Two bosons and an impurity in a one-dimensional trap

Two identical bosons A of mass 3 and an atom B of mass 4 move on a continuous line, each in a harmonic trap with ħ = ω = 1. Pairs repel by gδ(x − x′), with g(AA) = 1 and g(AB) = 2. E is the lowest level of odd parity of the internal motion, without the centre of mass's ½.

Bounds are rounded outwards (lower ones down, upper ones up). Gaps come from the printed numbers.

In mass-scaled coordinates this is a plane oscillator, where a pair of reduced mass μ makes a δ line of strength γ = g√μ: 1√(3/2) = 1.2247 for AA and 2√(12/7) = 2.6186 for AB. Each ordering fills a wedge of angle φ, with cos²φ = (3/2) × (12/7)/3² = 2/7 (57.69°) for AAB and cos²φ = (12/7) × (12/7)/4² = 9/49 (64.62°) for ABA. Free levels are 2, 4, 4, 6, 6, 6, 8, 8, …, and hard cores on all three pairs give 1 + 180°/57.69° in AAB, so 2 ≤ E ≤ 4.121.

In the free state with (1, 0) quanta along and across AA, √π V = 1.2247 + 2 × 2.6186 × 2/7 ≈ 2.721, so first order estimates 2 + 2.721/√π = 3.535.

Weinstein weakens each line by letting it act on only n Hermite modes. With G their free resolvent, each negative eigenvalue of 1/γ + G(ε) is a level lifted above ε. Take ε = 2.91 and the mode x exp(−x²/2), which leaves 1.41 for the motion across. On one line G = Γ(−0.455)/2Γ(0.045) = −0.0826. Between lines whose directions differ by θ, √π G = Σⱼ C(2j, j) 4⁻ʲ cos²ʲ⁻¹θ (cos²θ − 2j sin²θ)/(2j + 2 − ε):
AA and AB, θ = 57.69°: √(2/7) × [−1/0.91 − (4/7)/1.09 − (27/98)/3.09 − (5/49)/5.09 − (95/2744)/7.09 + …], so the whole series gives G = −0.5244
AB and the other AB, θ = 180° − 64.62°: −√(9/49) × [−1/0.91 − (71/98)/1.09 − (4077/19208)/3.09 − 0.0497/5.09 − 0.0108/7.09 + …], so G = 0.4458.
On AA and the normalized sum of the AB modes (whose coupling to AA gains √2), 1/γ + G = [[0.8165 − 0.0826, −0.7416], [−0.7416, 0.3819 − 0.0826 + 0.4458]], with eigenvalues −0.0021 and 1.48. Of one free level under 2.91, none can stay, so E ≥ 2.91. At 2.96, [[0.781, −0.729], [−0.729, 0.786]] lifts zero of one, too few.

Rayleigh–Ritz with polynomials in each wedge's polar coordinates gives upper bounds. Gaps are relative to the shift from 2, about 0.936.
n | trial functions | lower | upper | gap | time
1 | 4 | 2.91 | 3.13 | 24% | 60 ms
2 | 12 | 2.9338 | 2.9376 | 0.41% | 70 ms
4 | 40 | 2.93576 | 2.93603 | 0.029% | 60 ms
8 | 84 | 2.935987 | 2.936025 | 0.0041% | 0.11 s
16 | 180 | 2.9360185 | 2.9360244 | 0.00063% | 0.14 s
32 | 288 | 2.93602339 | 2.93602439 | 0.00011% | 0.31 s
So 2.93602339 ≤ E ≤ 2.93602439. Eight modes give 2.348 without AA (whose trial ⟨V⟩ is 0.387) and 2.447 without AB (whose trial ⟨V⟩ is 0.178).

The same methods enclose the other low levels of this symmetry.
level | free | bounds (lower at n = 8) | all cores hard
second | 4 | [4.84273, 4.84286] | 3 + 180°/57.69° ≈ 6.120 in AAB
third | 4 | [5.400710, 5.400713] | 1 + 360°/64.62° ≈ 6.571 in ABA
fourth | 6 | [6.333595, 6.333598] | 1 + 360°/57.69° ≈ 7.240 in AAB
fifth | 6 | [6.77788, 6.77817] | 5 + 180°/57.69° ≈ 8.120 in AAB
sixth | 6 | [7.326044, 7.326054] | 3 + 360°/64.62° ≈ 8.571 in ABA

Scaling all couplings:
g(AA), g(AB) | lower at n = 16 | upper
0.1, 0.2 | 2.1443029 | 2.1443030
0.5, 1 | 2.5821612 | 2.5821631
2, 4 | 3.332421 | 3.332433
10, 20 | 3.9242041 | 3.9242141